Casimir bounds for a Heisenberg magnet in a field on the infinite edge-decorated cubic lattice

Site i has spin sᵢ and spin vector Sᵢ (ħ = 1), for which its name also stands. Letters name the sites of a cell, subscripts give the cell's coordinates, and H is the sum of h over all translations. Enclose the ground-state energy per cell, e₀, for
  (a) h = 2a₀₀₀·b₀₀₀ + 2a₀₀₀·c₀₀₀ + 2a₀₀₀·d₀₀₀ + a₁₀₀·b₀₀₀ + a₀₁₀·c₀₀₀ + a₀₀₁·d₀₀₀ − 6(a₀₀₀ᶻ + b₀₀₀ᶻ + c₀₀₀ᶻ + d₀₀₀ᶻ), with spin 1/2 on site a; 1 on sites b, c and d
  (b) h = a₀₀₀·b₀₀₀ + a₀₀₀·c₀₀₀ + a₀₀₀·d₀₀₀ + a₁₀₀·b₀₀₀ + a₀₁₀·c₀₀₀ + a₀₀₁·d₀₀₀ − (3/2)(a₀₀₀ᶻ + b₀₀₀ᶻ + c₀₀₀ᶻ + d₀₀₀ᶻ), with all spins 1/2

Bounds are rounded outwards (lower ones down, upper ones up). Percentages come from the rounded numbers as printed.

(a) Giving each term its own lowest eigenvalue, e₀ ≥ −30. Larger blocks can do better, and the addition of angular momenta solves some of them. Translates of a term count as the same term.

If the spins of two groups of sites add up to p ≥ q, the scalar product of their spin vectors is at least −q(p + 1). Two groups of sites whose spins add up to p and q have, at total spin S, a scalar product of at least [S(S+1) − p(p+1) − q(q+1)]/2. When a block's field μ equals one of its allowed values of S, S(S+1)/2 − μS is least there. Allowing single bonds to take shares of the field, write h as the sum of the left sides in
  3(−b₀₀₀ᶻ) ≥ −3
  6(−c₀₀₀ᶻ) ≥ −6
  3(−d₀₀₀ᶻ) ≥ −3
  a₀₀₁·d₀₀₀ ≥ −(1/2)·2 = −1
  a₀₁₀·c₀₀₀ ≥ −1
  a₁₀₀·b₀₀₀ ≥ −1
  2[a₀₀₀·b₀₀₀ − (3/2)(a₀₀₀ + b₀₀₀)ᶻ] ≥ 2[(15/4 − 3/4 − 2)/2 − 9/4] = −7/2
  2a₀₀₀·c₀₀₀ ≥ −2·(1/2)·2 = −2
  2[a₀₀₀·d₀₀₀ − (3/2)(a₀₀₀ + d₀₀₀)ᶻ] ≥ −7/2
The shared terms add up: −3 − 2·(3/2) = −6 for b₀₀₀ᶻ, d₀₀₀ᶻ; −2·(3/2) − 2·(3/2) = −6 for a₀₀₀ᶻ. So e₀ ≥ −24.

Allowing stars (a site with some of its neighbours), write h as the sum of the left sides in
  (5/14)[a₁₀₁·(d₁₀₀ + b₀₀₁ + c₁₀₁) − (7/2)(d₁₀₀ + b₀₀₁ + a₁₀₁ + c₁₀₁)ᶻ] ≥ (5/14)[(63/4 − 3/4 − 12)/2 − 49/4] = −215/56
  (5/14)[a₀₁₀·(c₀₀₀ + b₀₁₀ + d₀₁₀) − (7/2)(c₀₀₀ + a₀₁₀ + b₀₁₀ + d₀₁₀)ᶻ] ≥ −215/56
  a₀₀₀·(b₀₀₀ + c₀₀₀ + d₀₀₀) − (7/2)(a₀₀₀ + b₀₀₀ + c₀₀₀ + d₀₀₀)ᶻ ≥ (63/4 − 3/4 − 12)/2 − 49/4 = −43/4
  (9/14)a₁₁₁·(d₁₁₀ + c₁₀₁ + b₀₁₁ + b₁₁₁ + c₁₁₁ + d₁₁₁) ≥ −(9/14)·(1/2)·7 = −9/4
Here 5/14 + 9/14 = 1 for a₀₀₁·d₀₀₀, a₁₀₀·b₀₀₀, a₀₁₀·c₀₀₀; 5/14 + 1 + 9/14 = 2 for a₀₀₀·c₀₀₀, a₀₀₀·b₀₀₀, a₀₀₀·d₀₀₀; −(5/14)·(7/2) − (5/14)·(7/2) − 1·(7/2) = −6 for a₀₀₀ᶻ, d₀₀₀ᶻ, b₀₀₀ᶻ, c₀₀₀ᶻ. So e₀ ≥ −579/28 ≥ −20.6786.

For an upper bound, take the state, repeated in every cell, with
  b₀₀₀ + c₀₀₀ + d₀₀₀ (spin 3) and a₀₀₀ coupled to spin 5/2 up, with scalar product −2 and ⟨a₀₀₀ᶻ⟩ = −5/14, ⟨b₀₀₀ᶻ⟩ = ⟨c₀₀₀ᶻ⟩ = ⟨d₀₀₀ᶻ⟩ = 20/21
In a group of sites at its largest spin p, Sᵢ acts as sᵢ/p times the group's spin, and an inner bond gives sᵢsⱼ. The moments follow from a rule: if spins p and q are coupled to total spin S with Sᶻ = S, the first has the mean z component [S(S+1) + p(p+1) − q(q+1)]/(2S + 2). A bond between separate factors of the state gives ⟨Sᵢᶻ⟩⟨Sⱼᶻ⟩. This gives ⟨h⟩ = 2·(−2/3) + 2·(−2/3) + 2·(−2/3) + (20/21)·(−5/14) + (20/21)·(−5/14) + (20/21)·(−5/14) − 6·(5/2) = −981/49 ≤ −20.0204.

Hence −20.6786 ≤ e₀ ≤ −20.0204, a gap of 3.3% of the trial energy's depth below the spectrum's mean (at 0).

(b) Term by term, e₀ ≥ −15/2.

Allowing single bonds to take shares of the field, write h as the sum of the left sides in
  −b₀₀₀ᶻ ≥ −1/2
  (3/2)(−c₀₀₀ᶻ) ≥ −3/4
  (1/2)(−d₀₀₀ᶻ) ≥ −1/4
  a₀₀₁·d₀₀₀ ≥ −(1/2)·(3/2) = −3/4
  a₀₁₀·c₀₀₀ ≥ −3/4
  a₁₀₀·b₀₀₀ ≥ −3/4
  (1/2)a₀₀₀·b₀₀₀ ≥ −(1/2)·(1/2)·(3/2) = −3/8
  (1/2)[a₀₀₀·b₀₀₀ − (a₀₀₀ + b₀₀₀)ᶻ] ≥ (1/2)[(2 − 2·(3/4))/2 − 1] = −3/8
  a₀₀₀·c₀₀₀ ≥ −3/4
  a₀₀₀·d₀₀₀ − (a₀₀₀ + d₀₀₀)ᶻ ≥ (2 − 2·(3/4))/2 − 1 = −3/4
Here −1 − 1/2 = −3/2 for b₀₀₀ᶻ; −1/2 − 1 = −3/2 for d₀₀₀ᶻ, a₀₀₀ᶻ; 1/2 + 1/2 = 1 for a₀₀₀·b₀₀₀. So e₀ ≥ −6.

Allowing stars, write h as the sum of the left sides in
  (3/8)[a₁₀₁·(d₁₀₀ + b₀₀₁ + b₁₀₁) − 2(d₁₀₀ + b₀₀₁ + a₁₀₁ + b₁₀₁)ᶻ] ≥ (3/8)[(6 − 3/4 − 15/4)/2 − 4] = −39/32
  (3/8)[a₀₁₀·(c₀₀₀ + c₀₁₀ + d₀₁₀) − 2(c₀₀₀ + a₀₁₀ + c₀₁₀ + d₀₁₀)ᶻ] ≥ −39/32
  (5/8)a₁₁₁·(d₁₁₀ + c₁₀₁ + b₀₁₁ + b₁₁₁ + c₁₁₁ + d₁₁₁) ≥ −(5/8)·(1/2)·4 = −5/4
Here 3/8 + 5/8 = 1 for a₀₀₁·d₀₀₀, a₁₀₀·b₀₀₀, a₀₀₀·b₀₀₀, a₀₁₀·c₀₀₀, a₀₀₀·c₀₀₀, a₀₀₀·d₀₀₀; −(3/8)·2 − (3/8)·2 = −3/2 for a₀₀₀ᶻ, d₀₀₀ᶻ; −(3/8)·4 = −3/2 for b₀₀₀ᶻ, c₀₀₀ᶻ. So e₀ ≥ −59/16 = −3.6875.

For an upper bound, take the state, repeated under the translations (x, y, z) with y + z even, with
  d₀₁₀ + c₀₀₁ + b₀₁₁ + c₀₁₁ (spin 2) and a₀₁₁ coupled to spin 3/2 up, with scalar product −3/2 and ⟨d₀₁₀ᶻ⟩ = ⟨c₀₀₁ᶻ⟩ = ⟨b₀₁₁ᶻ⟩ = ⟨c₀₁₁ᶻ⟩ = 9/20, ⟨a₀₁₁ᶻ⟩ = −3/10
  a₀₁₀ᶻ = −1/2, b₀₁₀ᶻ = d₀₀₀ᶻ = 1/2
Two cells give e₀ ≤ [−3/8 − 3/8 + (−3/10)·(1/2) + (9/20)·(−3/10) + (9/20)·(−1/2) + (1/2)·(−1/2) + (−1/2)·(1/2) + (−1/2)·(9/20) + (−1/2)·(9/20) + (1/2)·(−1/2) − 3/8 − 3/8 − (3/2)·2]/2 = −3.105.

Hence −3.6875 ≤ e₀ ≤ −3.105, a gap of 19% of the trial energy's depth below the spectrum's mean (at 0).